Raising a lower bound with batches of operators: 6 electrons in 7 orbitals of dicarbon monoxide

Dicarbon monoxide (C₂O, SMILES [C]=C=O, with its heavy atoms numbered from the left). It lies along z. Bond lengths in Å: C1–C2 1.32; C2–O 1.16. We keep 6 electrons in 7 localized ROHF/def2-SVP orbitals of the triplet, and freeze the other 14. Filled in the mean field: 1 = sp(O), 2 = sp(C1). Half filled: 3 = px(C1) + px(C2) − px(O), 4 = py(C1) + py(C2) − py(O). Empty: 5 = outer sp(C1), 6 = outer πy(C1–C2), 7 = outer πx(C1–C2). Outer orbitals lie beyond the valence shells.

Let a_p and b_p remove an up and a down electron from orbital p, and E_pq = a_p†a_q + b_p†b_q. Then H = Σ h_pq E_pq + ½ Σ (pq|rs) (E_pq E_rs − δ_qr E_ps) is defined by these rounded integrals, with h_pq = h_qp and (pq|rs) = (qp|rs) = (rs|pq). Any others are set to zero. That can drop small repulsion integrals. With that and the rounding, this H is only a model of the active space. Energies are in millihartree.
h11 = −2683, h22 = −2282, h33 = −2219, h44 = −2219, h55 = −1240, h66 = −1226, h77 = −1226, h12 = −10, h15 = 5, h25 = 332, h37 = 291, h46 = 291
(11|11) = 889, (11|22) = 166, (11|33) = 288, (11|44) = 288, (11|55) = 152, (11|66) = 190, (11|77) = 190, (22|22) = 621, (22|33) = 427, (22|44) = 427, (22|55) = 495, (22|66) = 409, (22|77) = 409, (33|33) = 453, (33|44) = 417, (33|55) = 352, (33|66) = 368, (33|77) = 395, (44|44) = 453, (44|55) = 352, (44|66) = 395, (44|77) = 368, (55|55) = 435, (55|66) = 356, (55|77) = 356, (66|66) = 386, (66|77) = 351, (77|77) = 386
(13|13) = 17, (14|14) = 17, (23|23) = 48, (24|24) = 48, (25|25) = 100, (26|26) = 17, (27|27) = 17, (34|34) = 18, (35|35) = 13, (36|36) = 8, (37|37) = 67, (45|45) = 13, (46|46) = 67, (47|47) = 8, (56|56) = 41, (57|57) = 41, (67|67) = 17
(11|15) = −4, (11|25) = −12, (11|37) = −24, (11|46) = −24, (22|25) = −144, (22|37) = −84, (22|46) = −84, (33|25) = −86, (33|37) = −90, (33|46) = −84, (44|25) = −86, (44|37) = −84, (44|46) = −90, (55|25) = −90, (55|37) = −56, (55|46) = −56, (66|25) = −71, (66|37) = −66, (66|46) = −66, (77|25) = −71, (77|37) = −66, (77|46) = −66
(23|27) = −5, (23|35) = −9, (23|57) = 37, (24|26) = −5, (24|45) = −9, (24|56) = 37, (25|37) = 55, (25|46) = 55, (26|45) = 14, (26|56) = 5, (27|35) = 14, (27|57) = 5, (34|36) = −3, (34|47) = −3, (34|67) = 14, (36|47) = 8, (37|46) = 52

E₀ is the lowest energy of this finite-basis H for 6 electrons with total spin 1. ⟨H⟩ is linear in the moments γ_pq = ⟨E_pq⟩ and Γ(pq|rs) = ⟨E_pq E_rs⟩ − δ_qr γ_ps, the spin-free one- and two-electron reduced density matrices (RDMs). As H is real, we can take the state to be real, with γ_pq = γ_qp and Γ(pq|rs) = Γ(rs|pq) = Γ(qp|sr). Minimizing ⟨H⟩ over all values of the moments that meet a chosen set of necessary conditions is a semidefinite program, and gives a lower bound (the variational 2-RDM method, or bootstrap).

Our operators are the excitations E_pq, the triplet excitations M_pq = √6 b_p†a_q, the singlet pairs S_pq = b_q a_p + b_p a_q, the triplet pairs T_pq = √6 a_q a_p, the hole pairs S† and T†, and c_p = √2 a_p and c†. The square roots only clear fractions. Averaging a state over all directions of its spin leaves γ and Γ unchanged, so we always do so, for trial states too. Then γ and Γ determine the averages of our operators' products.

The N-representability conditions that we impose are:
- Sum rules, two for the number of electrons and one for the total spin: Σ γ_pp = 6, Σ_r Γ(pq|rr) = 5γ_pq and Σ Γ(pq|qp) = −10.
- Box bounds: 0 ≤ γ_pp ≤ 2, 0 ≤ Γ(pp|qq) ≤ 4, and any other γ is within ±1 and Γ within ±2.
- ⟨A†A⟩ ≥ 0 for each single operator A above.
- The square O†O has ⟨O†O⟩ ≥ 0 for every real combination O of the operators in a chosen basis, so that their moment matrix ⟨A†B⟩ is positive semidefinite. It has a block for each type of operator, and the constant 1 counts as type E. Complete blocks give the P (S, T), Q (S†, T†) and G (E, M) conditions.

This H is small enough to diagonalize, so we do that first. To make a trial state, we take the main kets of the exact lowest state, and optimize and round their amplitudes. This trial state, which we don't normalize, gives an upper bound. In its kets, pq creates the singlet pair a_p†b_q† + a_q†b_p†, pp creates a_p†b_p†, and a lone p creates a_p†.
ψ = 100|11 22 3 4⟩ − 6|11 55 3 4⟩ + 3|11 22 6 7⟩ − 2|11 25 3 6⟩ + 2|11 25 4 7⟩ − 2|11 35 2 4⟩ + |11 24 3 5⟩ − |11 56 2 3⟩ + |11 57 2 4⟩ − |11 66 3 4⟩ − |11 77 3 4⟩
Its energy is U ≈ −9078.392, and its correlation energy, counted from its first ket, is 13.4. The orbitals hold 2.00, 1.99, 1.00, 1.00, 0.01, 0.00 and 0.00 electrons. By the gap we mean U minus the lower bound, and by a gain or loss a rise or fall of the lower bound. We also solve with complete blocks beforehand, and use that bound and E₀ to judge our progress and decide when to stop.

We start from 67 operators, and add 1 by a quick search that, after each solve, takes the candidate with the highest estimated gain per operator. That gives this basis:
Complete blocks: c, c†
Block E: 1, E11, E22, E25, E33, E37, E44, E46, E52, E55, E64, E66, E73, E77
Block M: M11, M22, M25, M33, M37, M44, M46, M52, M55, M64, M66, M73, M77
Block S: S11, S22, S25, S33, S37, S44, S46, S55, S66, S77
Block S†: S11†, S15†, S22†, S25†, S33†, S37†, S44†, S46†, S55†, S66†, S77†
Block T: T25, T37, T46
Block T†: T25†, T37†, T46†
The bound is then −9088.21.

For a large molecule, one solve for each operator is too slow, so here we add batches of up to 7. A candidate is an operator or small group that would give its block a negative eigenvalue at the minimizer, and its square is that of the lowest eigenvector. In each round we shortlist up to 80 candidates, by cheap estimates that use ψ. Choices are made before rounding, and ties or very near ties are broken arbitrarily. Gains, losses and computed bounds follow from the rounded gaps, so a very small gain or loss shows as zero. Moments, matrix entries, weights and other diagnostics are each rounded from unrounded values, so they can disagree in the last digits, or show as zero when small. Numbers are computed in floating point unless they are called proved. Proved bounds are rounded outwards, and the windows between them come from the printed numbers, as do percentages. By the minimizer we mean the optimal moments, taken near their analytic centre if they aren't unique.

If a square averages to −v at the minimizer, forcing it up to zero should raise the bound by about kv²/2, where k is its stiffness. A new operator often gains more than that, since it allows other squares too. One extra solve gives the stiffness of every square: 1/k = gᵀ(∇²Φ)⁻¹g, where g is the gradient of that average with respect to the independent moments, and Φ = −μ Σ log det is the interior-point solver's barrier, summed over the blocks and scalar inequalities, at the central path's point with μ = gap/200.

Candidates can overlap, if they push the minimizer the same way. With C_ij = g_iᵀ(∇²Φ)⁻¹g_j, the overlap of two is C_ij/√(C_ii C_jj), and a batch's joint estimate is the maximum of w·v − wᵀCw/2 over weights w ≥ 0. We fill batches in several ways: by violation per operator, by estimate per operator, by whatever adds most to the joint estimate per operator, and by estimate within each of the two most promising blocks, if that gives a full batch that is new. To offset the factors √6, we divide the violations in blocks M, T and T† by 3 before comparing them. We then solve again for each batch and keep the best. The gains of single candidates and pairs are shown only for comparison, and the pairs are mostly those with the lowest and highest overlaps.

The dual solution is a certificate: it writes ⟨H⟩ as the bound plus nonnegative terms, such as weighted squares. A term's slack is its value in ψ, so the slacks add up to the gap and show where the bound, or ψ, falls short. In a tight certificate, an operator's square can therefore have a large weight only if the operator nearly annihilates ψ. A certificate's split into squares isn't unique, so squares that we quote in different places can come from different splits.

Round 1. The gap is 9.82.
Terms with most slack, taking at most one from each block: the square of M25 + 0.58 M37 + 0.53 M46 − 0.21 M77 + … with weight 49 has 2.5; the square of E25 + 0.91 E46 + 0.91 E37 + 1.59 + … with weight 159 has 1.8; the square of S66 + S77 − 0.51 S37 − 0.51 S46 + … with weight 27 has 0.6.
The off-diagonal moments that lower the minimizer's energy most, relative to ψ, are Γ(25|37) = −0.081 (−0.050 in ψ; coefficient 110 in ⟨H⟩, counting every term with this moment), Γ(25|46) = −0.081 (−0.050 in ψ; coefficient 110 in ⟨H⟩), Γ(37|46) = −0.060 (−0.030 in ψ; coefficient 104 in ⟨H⟩) and Γ(26|45) = −0.04 (0.01 in ψ; coefficient 28 in ⟨H⟩).
The candidates in any of the batches:
add | lowest eigenvector of the enlarged matrix | eigenvalue −v | eigenvector's square in ψ | k | kv²/2 | gain
E23, E53, E57 | 0.8 E23 + 0.6 E57 − 0.07 E53 | −0.019 | 0.0027 | 7600 | 1.4 | 1.37
E23, E57 | 0.7 E23 + 0.7 E57 | −0.015 | 0.0009 | 8600 | 1.0 | 1.07
E24, E56 | 0.7 E24 + 0.7 E56 | −0.015 | 0.0007 | 8600 | 1.0 | 1.07
E34, E36 | 0.8 E36 − 0.6 E34 | −0.020 | 0.0012 | 230 | 0.05 | 0.07
E43, E47 | 0.8 E47 − 0.6 E43 | −0.020 | 0.0013 | 230 | 0.05 | 0.07
E51 | 0.7 E55 + 0.5 E22 − 0.4 E11 + 0.004 E51 + … | −0.000029 | 0.0015 | 1200 | <0.01 | 0.00
S15 | 0.9 S55 + 0.4 S15 − 0.07 S37 − 0.07 S46 + … | −0.0051 | 0.0020 | 9.1 | <0.01 | 0.00
S23, S57 | S57 + 0.1 S23 | −0.016 | 0.0072 | 5200 | 0.67 | 0.61
S34, S67 | 0.7 S34 + 0.7 S67 | −0.075 | <0.0001 | 410 | 1.2 | 1.38
Some pairs of them:
one | other | overlap | gain from both
E23, E53, E57 | E24, E56 | 0.33 | 2.29
E23, E57 | S23, S57 | 0.43 | 1.19
E24, E56 | E43, E47 | −0.10 | 1.16
E24, E56 | S15 | −0.01 | 1.07
The batches:
filled by | candidates | sum of estimates | joint estimate | gain
most violated | S34, S67; E34, E36; E43, E47; S15 | 1.30 | 1.4 | 1.61
highest estimates | S34, S67; E23, E57; E24, E56; S15 | 3.2 | 2.1 | 2.69
best joint estimate | S34, S67; E23, E53, E57; S23, S57 | 3.27 | 2.4 | 2.48
block E only | E23, E57; E24, E56; E34, E36; E51 | 2.05 | 1.6 | 2.03
We keep E23, E24, E56, E57, S15, S34 and S67. Since E23 puts an electron into the nearly full sp(C1), it nearly annihilates ψ, and its square averages to only 0.0051 there. The new certificate has E23 in the square of E57 + 0.7 E23, with weight 85.

Round 2. The gap is 7.13.
Slack in each block or other part of the certificate, leaving out any that rounds to zero: single operators 0.5, E 1.8, M 3.4, S 0.8, S† 0.3, T 0.3.
Terms with most slack: the square of M25 + 0.1 M37 − 0.06 M52 + 0.05 M46 + … with weight 114 has 1.4; the square of E25 + 0.72 E46 + 0.72 E37 + 1.34 + … with weight 217 has 1.1.
Off the diagonal, the energy is lowered most by γ25 = 0.004 (0.009 in ψ; coefficient 664 in ⟨H⟩), Γ(25|37) = −0.078 (−0.050 in ψ; coefficient 110 in ⟨H⟩), Γ(25|46) = −0.078 (−0.050 in ψ; coefficient 110 in ⟨H⟩) and Γ(37|46) = −0.053 (−0.030 in ψ; coefficient 104 in ⟨H⟩).
The candidates in any of the batches:
add | eigenvector | −v | in ψ | k | kv²/2 | gain
E15 | 0.8 E15 − 0.3 E55 − 0.3 E22 + 0.3 E66 + … | −0.0045 | 0.00034 | 0.036 | <0.01 | 0.00
E26, E42, E45, E62 | 0.9 E45 + 0.5 E26 + 0.09 E56 − 0.09 E42 + … | −0.011 | 0.010 | 3200 | 0.19 | 0.22
E34, E36 | 0.7 E34 − 0.7 E36 | −0.015 | 0.0012 | 180 | 0.02 | 0.03
E43, E47 | 0.7 E43 − 0.7 E47 | −0.015 | 0.0014 | 180 | 0.02 | 0.03
E53 | 0.8 E23 + 0.6 E57 − 0.07 E53 | −0.0039 | 0.0027 | 12000 | 0.09 | 0.26
E54 | 0.8 E24 + 0.6 E56 − 0.07 E54 | −0.0039 | 0.0035 | 12000 | 0.09 | 0.26
E65 | 0.8 E56 + 0.5 E24 − 0.1 E65 | −0.00036 | 0.00051 | 180000 | 0.01 | 0.04
M15 | 0.7 M15 − 0.4 M66 − 0.4 M77 − 0.4 M22 + … | −0.0063 | 0.0039 | 0.0043 | <0.01 | 0.00
M26, M54, M62 | M26 − 0.06 M54 − 0.04 M62 | −0.014 | 0.0078 | 2300 | 0.23 | 0.33
M27, M53, M72 | M27 − 0.06 M53 − 0.04 M72 | −0.014 | 0.0078 | 2300 | 0.23 | 0.33
S36 | 0.7 S34 − 0.7 S36 + … | −0.019 | <0.0001 | 180 | 0.03 | 0.05
S47 | 0.7 S34 − 0.7 S47 + … | −0.019 | 0.0002 | 180 | 0.03 | 0.05
T36, T47 | 0.7 T36 + 0.7 T47 | −0.0060 | 0.00030 | 6000 | 0.11 | 0.12
Some pairs of them:
one | other | overlap | gain from both
E15 | S36 | 0.00 | 0.05
E34, E36 | S36 | 0.98 | 0.05
E43, E47 | S47 | 0.98 | 0.05
S47 | T36, T47 | −0.16 | 0.18
The batches:
filled by | candidates | sum of estimates | joint estimate | gain
most violated | S36; S47; E34, E36; E43, E47; E15 | 0.10 | 0.07 | 0.11
highest estimates | E53; E54; M26, M54, M62; T36, T47 | 0.52 | 0.48 | 0.87
best joint estimate | E53; M27, M53, M72; E54; S47; S36 | 0.47 | 0.50 | 0.96
block M only | M26, M54, M62; M27, M53, M72; M15 | 0.46 | 0.44 | 0.57
block E only | E53; E54; E26, E42, E45, E62; E65 | 0.38 | 0.36 | 0.80
We keep E53, E54, M27, M53, M72, S36 and S47. The new certificate has E53 in the square of E57 + 0.86 E23 − 0.05 E53, with weight 59, and its cross terms with E53 supply −5.4 of the coefficient −18 of Γ(23|35) in ⟨H⟩.

Round 3. The gap is 6.17.
The candidates in any of the batches:
add | eigenvector | −v | in ψ | k | kv²/2 | gain
E15 | 0.8 E15 − 0.3 E55 + 0.3 E66 − 0.2 E22 + … | −0.0039 | 0.00035 | 0.034 | <0.01 | 0.00
E26, E42, E45, E62 | 0.8 E45 + 0.6 E26 − 0.09 E24 − 0.07 E42 + … | −0.010 | 0.0086 | 6800 | 0.34 | 0.30
E27, E32, E35 | 0.9 E35 + 0.4 E27 + 0.09 E57 − 0.08 E32 + … | −0.0074 | 0.0066 | 4700 | 0.13 | 0.12
E32, E35 | E35 + 0.1 E57 − 0.07 E32 + … | −0.0056 | 0.0066 | 4100 | 0.06 | 0.05
E42, E45 | E45 + 0.1 E56 − 0.07 E42 + 0.03 E24 + … | −0.0055 | 0.0073 | 4200 | 0.06 | 0.05
M26, M54, M62 | M26 − 0.06 M54 − 0.04 M62 | −0.013 | 0.0083 | 2500 | 0.21 | 0.34
S24, S45, S56 | 0.8 S56 − 0.5 S45 + 0.1 S24 | −0.013 | 0.0071 | 4100 | 0.35 | 0.62
S24, S56 | S56 + 0.1 S24 | −0.0086 | 0.0042 | 6300 | 0.23 | 0.33
T12 | T25 | −0.0000028 | 0.0025 | 4500 | <0.01 | 0.00
T23, T57 | T57 + 0.017 T23 | −0.00085 | 0.000029 | 37000 | 0.01 | 0.01
T27, T35 | 0.9 T27 + 0.4 T35 | −0.0063 | 0.0012 | 13000 | 0.26 | 0.29
T34, T67 | T67 − 0.06 T34 | −0.0051 | 0.0016 | 7100 | 0.09 | 0.07
Some pairs of them:
one | other | overlap | gain from both
E15 | T12 | −0.61 | 0.00
E26, E42, E45, E62 | S24, S45, S56 | 0.43 | 0.66
M26, M54, M62 | S24, S45, S56 | 0.32 | 0.67
M26, M54, M62 | S24, S56 | 0.44 | 0.42
The batches:
filled by | candidates | sum of estimates | joint estimate | gain
most violated | S24, S56; E15; E32, E35; E42, E45 | 0.35 | 0.38 | 0.47
highest estimates | T27, T35; S24, S56; M26, M54, M62 | 0.70 | 0.60 | 0.72
best joint estimate | T27, T35; S24, S45, S56; E32, E35 | 0.67 | 0.88 | 1.17
block E only | E26, E42, E45, E62; E27, E32, E35 | 0.47 | 0.47 | 0.51
block T only | T27, T35; T34, T67; T23, T57; T12 | 0.36 | 0.41 | 0.50
We keep E32, E35, S24, S45, S56, T27 and T35.

Round 4. The gap is 5.00.
Slack by part: single operators 0.6, E 1.8, M 1.3, S 0.7, S† 0.3, T 0.3.
Terms with most slack: the square of E46 + 0.88 E25 + 0.63 E37 + 1.35 + … with weight 191 has 1.0; the square of M46 − 0.43 M66 − 0.32 M55 − 0.13 M37 + … with weight 82 has 0.7.
Off the diagonal, the energy is lowered most by Γ(37|46) = −0.07 (−0.03 in ψ; coefficient 104 in ⟨H⟩), Γ(22|37) = 0.013 (−0.001 in ψ; coefficient −168 in ⟨H⟩) and Γ(25|37) = −0.068 (−0.050 in ψ; coefficient 110 in ⟨H⟩).
The candidates in any of the batches:
add | eigenvector | −v | in ψ | k | kv²/2 | gain
E15 | 0.8 E15 + 0.3 E77 + 0.3 E66 − 0.2 E55 + … | −0.0044 | 0.00067 | 0.024 | <0.01 | 0.00
E27 | 0.7 E27 + 0.7 E35 − 0.1 E23 − 0.06 E32 + … | −0.0038 | 0.0039 | 23000 | 0.17 | 0.19
E47, E63 | E47 − 0.07 E63 | −0.0036 | 0.0015 | 5400 | 0.03 | 0.03
S12 | 0.8 S25 + 0.4 S37 + 0.3 S46 + 0.002 S12 + … | −0.0000059 | 0.0028 | 520 | <0.01 | 0.00
S16 | 0.8 S56 + 0.5 S16 − 0.2 S45 + 0.07 S24 | −0.0025 | 0.0019 | 0.0084 | <0.01 | 0.00
S23, S57 | S57 + 0.07 S23 | −0.0049 | 0.0012 | 13000 | 0.16 | 0.15
S26 | 0.8 S26 − 0.5 S45 + 0.4 S56 + 0.05 S24 | −0.0015 | 0.0010 | 28000 | 0.03 | 0.07
S27, S35 | 0.9 S27 − 0.3 S35 | −0.0010 | 0.00061 | 56000 | 0.03 | 0.13
T12 | T25 | −0.0000030 | 0.0025 | 3500 | <0.01 | 0.00
T23 | 0.9 T27 + 0.5 T35 − 0.014 T23 | −0.00056 | 0.0011 | 76000 | 0.01 | 0.03
T26, T45 | 0.8 T26 + 0.6 T45 | −0.0075 | 0.0011 | 4900 | 0.14 | 0.10
T34, T67 | T67 − 0.07 T34 | −0.0086 | 0.0025 | 8800 | 0.33 | 0.17
T57 | 0.8 T57 − 0.5 T27 − 0.3 T35 | −0.00031 | 0.0013 | 7800 | <0.01 | 0.00
Some pairs of them:
one | other | overlap | gain from both
E15 | S16 | 0.34 | 0.00
E15 | T12 | −0.48 | 0.00
S12 | T57 | 0.00 | 0.00
S27, S35 | T23 | 0.27 | 0.13
The batches:
filled by | candidates | sum of estimates | joint estimate | gain
most violated | E15; E27; S16; S23, S57; E47, E63 | 0.36 | 0.37 | 0.37
highest estimates | E27; T34, T67; S23, S57; T26, T45 | 0.80 | 0.73 | 0.82
best joint estimate | E27; T34, T67; S23, S57; T26, T45 | 0.80 | 0.73 | 0.82
block T only | T34, T67; T26, T45; T23; T57; T12 | 0.48 | 0.49 | 0.61
block S only | S23, S57; S26; S27, S35; S16; S12 | 0.22 | 0.28 | 0.56
We keep E27, S23, S57, T26, T34, T45 and T67. Since E27 takes an electron from the nearly empty outer πx(C1–C2), it nearly annihilates ψ, and its square averages to only 0.0003 there. The new certificate has E27 in the square of E27 + 0.47 E35 − 0.05 E23 − 0.04 E32 + …, with weight 77, and its cross terms with E27 supply −6.9 of the coefficient −10 of Γ(23|27) in ⟨H⟩.

Round 5. The gap is 4.18.
The candidates in any of the batches:
add | eigenvector | −v | in ψ | k | kv²/2 | gain
E15 | 0.8 E15 + 0.3 E77 + 0.3 E66 − 0.3 E22 + … | −0.010 | 0.0007 | 0.017 | <0.01 | 0.00
E21 | 0.9 E25 + 0.4 E21 + 0.06 E11 + 0.06 E64 + … | −0.0045 | 0.0025 | 0.018 | <0.01 | 0.00
E26, E42, E45, E62 | 0.8 E45 + 0.6 E26 + 0.09 E56 − 0.06 E42 + … | −0.0049 | 0.0052 | 15000 | 0.18 | 0.38
E65 | 0.8 E24 + 0.6 E56 − 0.05 E65 − 0.05 E54 | −0.000034 | 0.0015 | 210000 | <0.01 | 0.00
E72 | 0.9 E27 − 0.2 E23 − 0.2 E57 + 0.018 E72 + … | −0.00064 | 0.00072 | 100000 | 0.02 | 0.08
E75 | 0.7 E23 + 0.6 E57 − 0.2 E27 − 0.1 E75 + … | −0.00029 | 0.0014 | 100000 | <0.01 | 0.02
M15 | 0.8 M15 − 0.4 M66 − 0.3 M22 − 0.3 M77 + … | −0.010 | 0.0027 | 0.0029 | <0.01 | 0.00
S12 | 0.7 S46 + 0.6 S25 + 0.2 S66 + 0.002 S12 + … | −0.000010 | 0.0012 | 250 | <0.01 | 0.00
S14 | S45 − 0.06 S24 + 0.008 S14 | −0.000058 | 0.0053 | 25 | <0.01 | 0.00
S16 | 0.8 S56 + 0.6 S16 + 0.05 S24 + … | −0.0060 | 0.0014 | 0.0061 | <0.01 | 0.00
S17 | 0.8 S57 + 0.6 S17 + 0.05 S23 | −0.0061 | 0.0012 | 0.0061 | <0.01 | 0.00
S26 | 0.7 S26 − 0.7 S45 − 0.05 S56 + 0.03 S24 | −0.0025 | 0.0014 | 23000 | 0.07 | 0.15
S27 | 0.8 S27 − 0.6 S57 − 0.05 S23 | −0.00055 | 0.0011 | 38000 | 0.01 | 0.02
S35 | 0.9 S35 − 0.4 S57 − 0.08 S23 | −0.0035 | 0.0043 | 5000 | 0.03 | 0.06
T23 | 0.9 T27 + 0.5 T35 − 0.019 T23 | −0.0010 | 0.0015 | 44000 | 0.02 | 0.06
T12† | 0.8 T12† + 0.7 T25† | −0.018 | 0.0016 | 0.0059 | <0.01 | 0.00
Some pairs of them:
one | other | overlap | gain from both
E15 | S12 | −0.31 | 0.00
E21 | T12† | 0.74 | 0.00
E72 | E75 | 0.63 | 0.09
S17 | T23 | 0.00 | 0.06
The batches:
filled by | candidates | sum of estimates | joint estimate | gain
most violated | E15; S17; S16; T12†; E21; S35; M15 | 0.03 | 0.03 | 0.06
highest estimates | S26; E26, E42, E45, E62; S35; T23 | 0.30 | 0.24 | 0.52
best joint estimate | S26; S35; E26, E42, E45, E62; T23 | 0.30 | 0.24 | 0.52
block E only | E26, E42, E45, E62; E72; E75; E65 | 0.20 | 0.19 | 0.48
block S only | S26; S35; S27; S17; S16; S14; S12 | 0.11 | 0.14 | 0.51
We keep E26, E42, E45, E62, S26, S35 and T23. To see why E26 and E62 go together, note that E26|11 66 3 4⟩ = E62|11 22 3 4⟩. These kets have amplitudes −1 and 100 in ψ, so they cancel in E26 + 0.01 E62. Its square averages to 0.00010 in ψ, against 0.00030 for E26 alone. The new certificate has E62 in the square of E26 + 0.47 E45 − 0.16 E24 + 0.024 E62 + …, with weight 99, and its cross terms with E62 supply 4.8 of the coefficient 17 of Γ(26|26) in ⟨H⟩.

Round 6. The gap is 3.66.
Terms with most slack: the square of E25 + 0.68 E46 + 0.6 E37 + 1.22 + … with weight 254 has 0.5; the square of M25 + 0.58 M37 + 0.37 M46 − 0.26 M55 + … with weight 50 has 0.27; the square of T25 + 0.28 T37 + 0.25 T46 with weight 112 has 0.25.
The candidates in any of the batches:
add | eigenvector | −v | in ψ | k | kv²/2 | gain
E15 | 0.8 E15 + 0.3 E66 + 0.3 E77 − 0.3 E22 + … | −0.010 | 0.0008 | 0.015 | <0.01 | 0.00
E21 | 0.9 E25 + 0.4 E21 + 0.07 E11 − 0.06 E55 + … | −0.0041 | 0.0022 | 0.017 | <0.01 | 0.00
E65 | 0.7 E24 + 0.6 E56 − 0.2 E26 − 0.1 E65 + … | −0.00018 | 0.0024 | 180000 | <0.01 | 0.01
E72 | 0.9 E27 + 0.3 E35 − 0.1 E23 + 0.019 E72 + … | −0.00065 | 0.0011 | 230000 | 0.05 | 0.09
M15 | 0.8 M15 − 0.4 M66 − 0.3 M77 − 0.3 M22 + … | −0.010 | 0.0026 | 0.0025 | <0.01 | 0.00
M23 | M27 + 0.2 M23 − 0.03 M53 + … | −0.00085 | 0.0010 | 16000 | 0.01 | 0.02
S16 | 0.8 S56 + 0.6 S16 − 0.07 S26 + 0.05 S24 + … | −0.0059 | 0.0014 | 0.0054 | <0.01 | 0.00
S17 | 0.8 S57 + 0.6 S17 + 0.04 S23 + … | −0.0060 | 0.0012 | 0.0053 | <0.01 | 0.00
S27 | 0.7 S27 − 0.7 S35 − 0.1 S57 + 0.03 S23 | −0.0026 | 0.0012 | 22000 | 0.07 | 0.20
T12 | T25 − 0.001 T12 | −0.0000092 | 0.0025 | 820 | <0.01 | 0.00
T14 | 0.9 T26 + 0.5 T45 − 0.001 T14 | −0.0000040 | 0.0010 | 880 | <0.01 | 0.00
T24 | 0.9 T26 + 0.5 T45 − 0.017 T24 | −0.00082 | 0.0017 | 63000 | 0.02 | 0.05
T36, T47 | 0.7 T36 + 0.7 T47 − 0.2 T67 | −0.0048 | 0.00033 | 20000 | 0.23 | 0.40
T56 | 0.8 T56 − 0.6 T26 − 0.3 T45 | −0.00027 | 0.0012 | 11000 | <0.01 | 0.00
T57 | 0.8 T57 − 0.4 T27 − 0.4 T35 + … | −0.0028 | 0.00036 | 10000 | 0.04 | 0.09
T12† | 0.8 T12† + 0.6 T25† | −0.016 | 0.0014 | 0.0054 | <0.01 | 0.00
Some pairs of them:
one | other | overlap | gain from both
E21 | T12† | 0.74 | 0.00
M15 | T12† | 0.29 | 0.00
M23 | T57 | 0.63 | 0.09
T12 | T12† | −1.00 | 0.00
The batches:
filled by | candidates | sum of estimates | joint estimate | gain
most violated | E15; S17; S16; T12†; E21; M15; S27 | 0.07 | 0.07 | 0.20
highest estimates | T36, T47; S27; E72; T57; T24; M23 | 0.42 | 0.44 | 0.73
best joint estimate | T36, T47; E72; S27; T57; T24; E65 | 0.41 | 0.45 | 0.74
block T only | T36, T47; T57; T24; T56; T12; T14 | 0.29 | 0.29 | 0.59
We keep E65, E72, S27, T24, T36, T47 and T57. Note that E27|11 77 3 4⟩ = E72|11 22 3 4⟩. These kets have amplitudes −1 and 100 in ψ, so they cancel in E27 + 0.01 E72. Its square averages to 0.00010 in ψ, against 0.00030 for E27 alone. The new certificate has E72 in the square of E27 + 0.33 E35 − 0.18 E23 + 0.02 E72 + …, with weight 125, and its cross terms with E72 supply 4.9 of the coefficient 17 of Γ(27|27) in ⟨H⟩.

With 42 operators added, the bound is −9081.315 and the gap is 2.923. We stop here, because little is left to gain in this way.

To judge what completing one block would gain, we can add up kv²/2 over the negative eigenvectors that it would have at the last minimizer:
block | lowest eigenvalue | Σ kv²/2 | gain
E | −0.018 | 0.015 | 0.088
M | −0.023 | <0.001 | 0.084
S | −0.011 | <0.001 | 0.000
S† | −0.0017 | <0.001 | 0.000
T | −0.0091 | <0.001 | 0.092
T† | −0.029 | <0.001 | 0.000
Completing every block, which gives all of P, Q and G, would leave a gap of 2.703. Adding the T1 and T2 conditions as well, ⟨O†O + OO†⟩ ≥ 0 for every cubic O, would leave 0.634.

The sum-of-squares certificate for the conditions that we chose, rounded to rational numbers and verified in exact arithmetic, proves E₀ ≥ −9081.316. These are some of its main squares:
weight | operator | slack
332 | E25 + 0.51 E37 + 0.48 E46 + 1.19 + … | 0.25
126 | T27 + 0.52 T35 + … | 0.14
126 | E46 + 0.45 E37 + 0.27 E55 − 0.17 E33 + … | 0.15
49 | M25 − 0.38 M55 + 0.36 M46 + 0.31 M37 + … | 0.25
45 | E55 + 0.93 E22 + 0.44 E66 − 2.6 + … | 0.02
42 | S55 − 0.16 S25 + 0.07 S37 + 0.07 S22 + … | 0.01
The sum E22 + E55 counts the electrons in sp(C1) and outer sp(C1) together, and that number fluctuates much less than its parts: its variance is 0.00079 in ψ, against 0.018 for E55 alone.

With the trial state, we have proved −9081.316 ≤ E₀ ≤ −9078.391, a window of 2.925, or 22% of ψ's correlation energy. Our earlier diagonalization gave E₀ ≈ −9078.626, so the lower bound is off by 2.690 and the upper by 0.235.